Replacing the long-range repulsion in pentadienal by a short-range lower bound

The molecule is C₅H₆O, with the SMILES C=CC=CC=O. Its six heavy atoms, numbered in that order, have one π orbital each, and the five bonds are 1–2–3–4–5–6. The Hamiltonian is H = −t Σ hᵢⱼ + Σ εᵢnᵢ + U Σ nᵢ↑nᵢ↓ + Σ Vᵢⱼ(nᵢ − 1)(nⱼ − 1), where hᵢⱼ = Σσ (c†ᵢσ cⱼσ + h.c.) hops along a bond. Here t = 2.4 eV and U = 11.26 eV. The site energy εᵢ is −4 eV on oxygen 6, and 0 elsewhere. The geometry is idealized as flat, with bonds of 1.4 Å and 120° angles; 1–2–3–4, 2–3–4–5 and 3–4–5–6 are trans. The last sum has each pair of atoms once. At r Å apart, Vᵢⱼ is Ohno's form U/√(1 + (Ur/14.4)²) rounded to 0.01 eV, which at the shortest distances gives 7.59 eV at 1.40 Å, 5.25 eV at 2.425 Å and 3.67 eV at 3.704 Å.

E₀ is the lowest energy of this finite Pariser–Parr–Pople model with six π electrons. How much of the repulsion can a short-range model keep, while staying below it as an operator?

Bounds are rounded outwards (lower ones down, upper ones up), and the uniform repulsion W is rounded down. Errors come from the printed numbers.

Up to one-body terms the repulsion is ½Σᵢⱼ Vᵢⱼnᵢnⱼ, with Vᵢᵢ = U. Its rows are:
atom 1: 11.26, 7.59, 5.25, 3.67, 2.87, 2.31
atom 2: 7.59, 11.26, 7.59, 5.25, 3.67, 2.87
atom 3: 5.25, 7.59, 11.26, 7.59, 5.25, 3.67
atom 4: 3.67, 5.25, 7.59, 11.26, 7.59, 5.25
atom 5: 2.87, 3.67, 5.25, 7.59, 11.26, 7.59
atom 6: 2.31, 2.87, 3.67, 5.25, 7.59, 11.26

Put xᵢ = nᵢ − ρᵢ, with ρ = (0.95, 1.01, 0.93, 1.02, 0.67, 1.42) rounded from the density of H's numerical ground state, so that Σxᵢ = 0; all eigenvalues below are on such neutral vectors. If V − W is positive semidefinite on them, dropping ½x·(V − W)x can only lower the energy. This is Onsager's argument, and it leaves the repulsion W and a one-body potential. The simpler model's ground state, tried in the full H, also gives an upper bound. A uniform on-site W can be as large as V's least eigenvalue, 2.453 eV, whose charge pattern is (0.15, −0.40, 0.57, −0.57, 0.40, −0.15). With W = 2.45 eV, the dropped term's mean in H's numerical ground state is spread over V's eigenvectors as follows.

eigenvalue v | ⟨x²⟩ along it | ½(v − 2.45)⟨x²⟩
2.453 | 0.6755 | 0.001
2.792 | 0.5642 | 0.096
3.979 | 0.5401 | 0.413
7.295 | 0.2220 | 0.538
13.778 | 0.0842 | 0.477

A small semidefinite program then chooses, for each of two ranges, a W that is positive semidefinite on neutral vectors and makes that mean nearly least, and V − W ⪰ 0 is checked exactly after rounding. The table has each entry where some W isn't 0.

atom or pair | V | W on-site | W up to one bond
1 | 11.26 | 4.76 | 5.14
2 | 11.26 | 1.61 | 1.95
3 | 11.26 | 2.09 | 4.49
4 | 11.26 | 3.42 | 4.25
5 | 11.26 | 0.29 | 2.10
6 | 11.26 | 6.22 | 5.60
1–2 | 7.59 | 0 | 0.13
2–3 | 7.59 | 0 | 0.42
3–4 | 7.59 | 0 | 1.41
4–5 | 7.59 | 0 | 0.32
5–6 | 7.59 | 0 | 0.41

Each interacting model's energy is certified by Cholesky factorization in every spin sector, in about 0.06 s. The best determinant found, which breaks spin symmetry with |n↑ − n↓| up to 0.23, gives −15.647 eV, which is 0.860 eV above the last row's upper bound. Errors are measured from that bound, as shares of this correlation energy.

W | largest eigenvalue of V − W | dropped term's mean in H's state | Σ⟨nᵢ↑nᵢ↓⟩ in the simpler model | E₀ ≥ | E₀ ≤ | lower bound's error
none (Hartree) | 13.78 | 4.080 | 1.53 | −21.553 | −15.240 | 587%
uniform on-site | 11.33 | 1.525 | 1.33 | −18.290 | −16.134 | 207%
on-site | 10.88 | 1.022 | 1.29 | −17.759 | −16.147 | 146%
up to one bond | 9.84 | 0.638 | 1.25 | −17.250 | −16.354 | 86%
all of V | 0.00 | 0.000 | 1.19 | −16.508 | −16.507 | –

Cutting V off in the fluctuations x, while keeping the one-body potential, isn't safe. Taking U alone or U and the bonds' Vᵢⱼ as W leaves least eigenvalues of −8.81 and −8.25 eV in V − W, and gives energies of about −10.807 and −17.476 eV, the first of which is above E₀.